Replacing the long-range repulsion in a C₁₂H₁₂ hydrocarbon with one square by a short-range lower bound

The molecule is C₁₂H₁₂, with the SMILES C=CC=C1C=CC1=CC(=C)C=C. Its 12 carbons, numbered in that order, have one π orbital each, and the 12 bonds are 1–2–…–10, 11–12, 4–7 and 9–11. The Hamiltonian is H = −t Σ hᵢⱼ + U Σ nᵢ↑nᵢ↓ + Σ Vᵢⱼ(nᵢ − 1)(nⱼ − 1), where hᵢⱼ = Σσ (c†ᵢσ cⱼσ + h.c.) hops along a bond. Here t = 2.4 eV and U = 11.13 eV. The geometry is idealized as flat, with bonds of 1.4 Å, regular rings, radial bonds from the rings and 120° angles in the chains; 1–2–3–4, 2–3–4–7, 4–7–8–9, 7–8–9–11 and 8–9–11–12 are trans. The last sum has each pair of atoms once. At r Å apart, Vᵢⱼ is the Mataga–Nishimoto form U/(1 + Ur/14.4) rounded to 0.01 eV, which at the shortest distances gives 5.35 eV at 1.40 Å, 4.40 eV at 1.98 Å and 3.87 eV at 2.425 Å.

E₀ is the lowest energy of this finite Pariser–Parr–Pople model with 12 π electrons. How much of the repulsion can a short-range model keep, while staying below it as an operator?

Bounds are rounded outwards (lower ones down, upper ones up), and the uniform repulsion W is rounded down. Errors come from the printed numbers.

Up to one-body terms the repulsion is ½Σᵢⱼ Vᵢⱼnᵢnⱼ, with Vᵢᵢ = U. Some of its rows are:
atom 1: 11.13, 5.35, 3.87, 2.88, 2.49, 2.09, 2.29, 2.04, 1.71, 1.58, 1.54, 1.34
atom 2: 5.35, 11.13, 5.35, 3.87, 3.28, 2.59, 2.83, 2.38, 1.95, 1.83, 1.71, 1.48
atom 3: 3.87, 5.35, 11.13, 5.35, 3.71, 3.08, 3.71, 3.08, 2.38, 2.16, 2.04, 1.72
atom 4: 2.88, 3.87, 5.35, 11.13, 5.35, 4.40, 5.35, 3.71, 2.83, 2.64, 2.29, 1.92
atom 5: 2.49, 3.28, 3.71, 5.35, 11.13, 5.35, 4.40, 3.08, 2.59, 2.64, 2.09, 1.82
atom 6: 2.09, 2.59, 3.08, 4.40, 5.35, 11.13, 5.35, 3.71, 3.28, 3.53, 2.49, 2.16

Put xᵢ = nᵢ − 1, so that Σxᵢ = 0; all eigenvalues below are on such neutral vectors. If V − W is positive semidefinite on them, dropping ½x·(V − W)x can only lower the energy. This is Onsager's argument, and it leaves the repulsion W and a one-body potential. The simpler model's ground state, tried in the full H, also gives an upper bound. A uniform on-site W can be as large as V's least eigenvalue, 4.527 eV, whose charge pattern is (0.03, −0.13, 0.28, −0.51, 0.31, −0.30, 0.53, −0.32, 0.24, −0.07, −0.09, 0.04). With W = 4.52 eV, the dropped term's mean in H's numerical ground state is spread over V's eigenvectors as follows.

eigenvalue v | ⟨x²⟩ along it | ½(v − 4.52)⟨x²⟩
4.527 | 0.5290 | 0.002
4.783 | 0.5049 | 0.066
5.134 | 0.4591 | 0.141
5.526 | 0.4344 | 0.219
5.771 | 0.4073 | 0.255
6.256 | 0.3921 | 0.340
7.231 | 0.1960 | 0.266
8.023 | 0.1913 | 0.335
8.842 | 0.1388 | 0.300
12.896 | 0.0766 | 0.321
17.791 | 0.0311 | 0.206

A small semidefinite program then chooses, for each of three ranges, a W that is positive semidefinite on neutral vectors and makes that mean nearly least, and V − W ⪰ 0 is checked exactly after rounding. The longest-ranged W is not shown. The table has each entry where some W isn't 0.

atom or pair | V | W on-site | W up to one bond
1 | 11.13 | 7.45 | 7.33
2 | 11.13 | 3.56 | 5.98
3 | 11.13 | 5.73 | 6.10
4 | 11.13 | 3.57 | 5.64
5 | 11.13 | 5.30 | 6.72
6 | 11.13 | 4.83 | 5.98
7 | 11.13 | 4.11 | 5.34
8 | 11.13 | 5.22 | 5.87
9 | 11.13 | 3.71 | 6.14
10 | 11.13 | 6.06 | 6.68
11 | 11.13 | 4.71 | 6.46
12 | 11.13 | 6.01 | 7.32
1–2 | 5.35 | 0 | 1.08
2–3 | 5.35 | 0 | 0.52
3–4 | 5.35 | 0 | 0.75
4–5 | 5.35 | 0 | 0.68
4–7 | 5.35 | 0 | 0.34
5–6 | 5.35 | 0 | 0.93
6–7 | 5.35 | 0 | 0.47
7–8 | 5.35 | 0 | 0.54
8–9 | 5.35 | 0 | 0.77
9–10 | 5.35 | 0 | 0.90
9–11 | 5.35 | 0 | 0.87
11–12 | 5.35 | 0 | 1.36

Each interacting model's energy is certified by Barta's inequality in Lieb's cone of spin-reflection-positive states, in about 5.5 s. The best determinant found, which breaks spin symmetry with |n↑ − n↓| up to 0.75, gives −18.534 eV, which is 2.602 eV above the last row's upper bound. Errors are measured from that bound, as shares of this correlation energy.

W | largest eigenvalue of V − W | dropped term's mean in H's state | Σ⟨nᵢ↑nᵢ↓⟩ in the simpler model | E₀ ≥ | E₀ ≤ | lower bound's error
none (Hartree) | 17.79 | 10.046 | 3.00 | −35.211 | −16.705 | 541%
uniform on-site | 13.27 | 2.451 | 2.01 | −23.933 | −20.717 | 107%
on-site | 12.84 | 1.794 | 1.89 | −23.166 | −20.849 | 78%
up to one bond | 9.81 | 0.848 | 1.79 | −22.051 | −21.061 | 35%
up to two bonds | 7.13 | 0.371 | 1.73 | −21.523 | −21.119 | 15%
all of V | 0.00 | 0.000 | 1.68 | −21.137 | −21.136 | –

Cutting V off in the fluctuations x, while keeping the one-body potential, isn't safe. Taking U alone or U and the bonds' Vᵢⱼ as W leaves least eigenvalues of −6.60 and −8.36 eV in V − W, and gives energies of about −14.525 and −21.428 eV, the first of which is above E₀.